The Neumann gap of a polyomino of 15 squares

· · · · A · ·
· · B C D E F
· G H · · · ·
I J K · · · ·
· L M N O · ·

With ∂ψ/∂n = 0 on the boundary of these 15 unit squares, the continuum −∇² has λ₁ = 0. Bound λ₂. Where is its eigenfunction steepest?

Bounds are rounded outwards (lower ones down, upper ones up). Widths come from the printed bounds.

Let m be the mean of ψ on a square. Over adjacent pairs, Σ(m − m′)² ≤ ∫|∇ψ|², and the variance within the squares is at most ∫|∇ψ|²/π². Adding the variances between and within them gives 1/λ₂ ≤ 1/a + 1/π², where a is the gap of the squares' graph Laplacian.

Dropping JK and LM leaves a tree. Join every pair of squares by its path. By Cauchy–Schwarz, 15/a is at most the largest total length of the paths through one link.

link | smaller side | sizes | each side's summed distances to it | total length
BH | ABCDEF | 6, 9 | 13, 19 | 6×9 + 9×13 + 6×19 = 285
BC | ACDEF | 5, 10 | 8, 28 | 5×10 + 10×8 + 5×28 = 270
CD | ADEF | 4, 11 | 4, 38 | 4×11 + 11×4 + 4×38 = 240
HK | KMNO | 4, 11 | 6, 28 | 4×11 + 11×6 + 4×28 = 222
GH | GIJL | 4, 11 | 5, 29 | 4×11 + 11×5 + 4×29 = 215
KM | MNO | 3, 12 | 3, 39 | 3×12 + 12×3 + 3×39 = 189
GJ | IJL | 3, 12 | 2, 40 | 3×12 + 12×2 + 3×40 = 180
MN | NO | 2, 13 | 1, 51 | 2×13 + 13×1 + 2×51 = 141
DE | EF | 2, 13 | 1, 50 | 2×13 + 13×1 + 2×50 = 139
NO | O | 1, 14 | 0, 64 | 14 + 64 = 78
EF | F | 1, 14 | 0, 63 | 14 + 63 = 77
IJ | I | 1, 14 | 0, 53 | 14 + 53 = 67
JL | L | 1, 14 | 0, 53 | 14 + 53 = 67
AD | A | 1, 14 | 0, 52 | 14 + 52 = 66

So a ≥ 1/19 and λ₂ ≥ 0.0523. The full Laplacian has the diagonal (1, 2, 2, 3, 2, 1, 2, 3, 1, 4, 3, 2, 3, 2, 1). With 0.0824 taken off it, the pivots are 0.918, 1.92, 1.40, 1.11, 1.02, −0.065, 1.92, 3.13, 0.918, 2.22, 1.98, 1.33, 1.21, 1.09, 0.00022. Only F's is negative, so a > 0.0824 and λ₂ ≥ 0.0817. From above, try a bilinear ψ with these corner values:

  ·   ·   ·   ·  18  17   ·   ·
  ·   ·   2   5  14  18  23  24
  ·  −6  −3   3  13  19  23  24
−10  −8  −7  −6   ·   ·   ·   ·
 −9 −10 −10 −12 −15 −16   ·   ·
  · −11 −11 −13 −15 −16   ·   ·

Summed from A to O, ∫|∇ψ|² = (52 + 204 + 556 + 154 + 124 + 6 + 82 + 352 + 12 + 40 + 132 + 6 + 30 + 40 + 6)/6 = 898/3, ∫ψ² = (10120 + 210 + 3034 + 9292 + 15562 + 19884 + 1336 + 550 + 3084 + 2776 + 2820 + 3972 + 4776 + 6826 + 8652)/36 = 46447/18 and ∫ψ = 1/4. Without its mean, ψ gives λ₂ ≤ 0.117. On triangles of diameter h, Crouzeix–Raviart elements with Liu's correction, and conforming linear ones, give these lower and upper bounds:

h | edges | lower | upper | width/upper | time
1 | 104 | 0.091 | 0.117 | 22% | 6 ms
1/2 | 388 | 0.0977 | 0.1077 | 9.3% | 10 ms
1/4 | 1496 | 0.1004 | 0.1044 | 3.8% | 30 ms
1/8 | 5872 | 0.1015 | 0.1032 | 1.6% | 0.2 s (also bounding λ₃ to λ₆)

As the last mesh also gives λ₃ ≥ 0.386, the level is simple. An accurate trial state spends these percentages of its kinetic energy in each square, uncertified:

 ·  ·  ·  ·  2  ·  ·
 ·  · 16 28 11  5  1
 ·  5 19  ·  ·  ·  ·
<1  2  6  ·  ·  ·  ·
 ·  1  2  2 <1  ·  ·

B, C and H take 63% of it, on 20% of the area.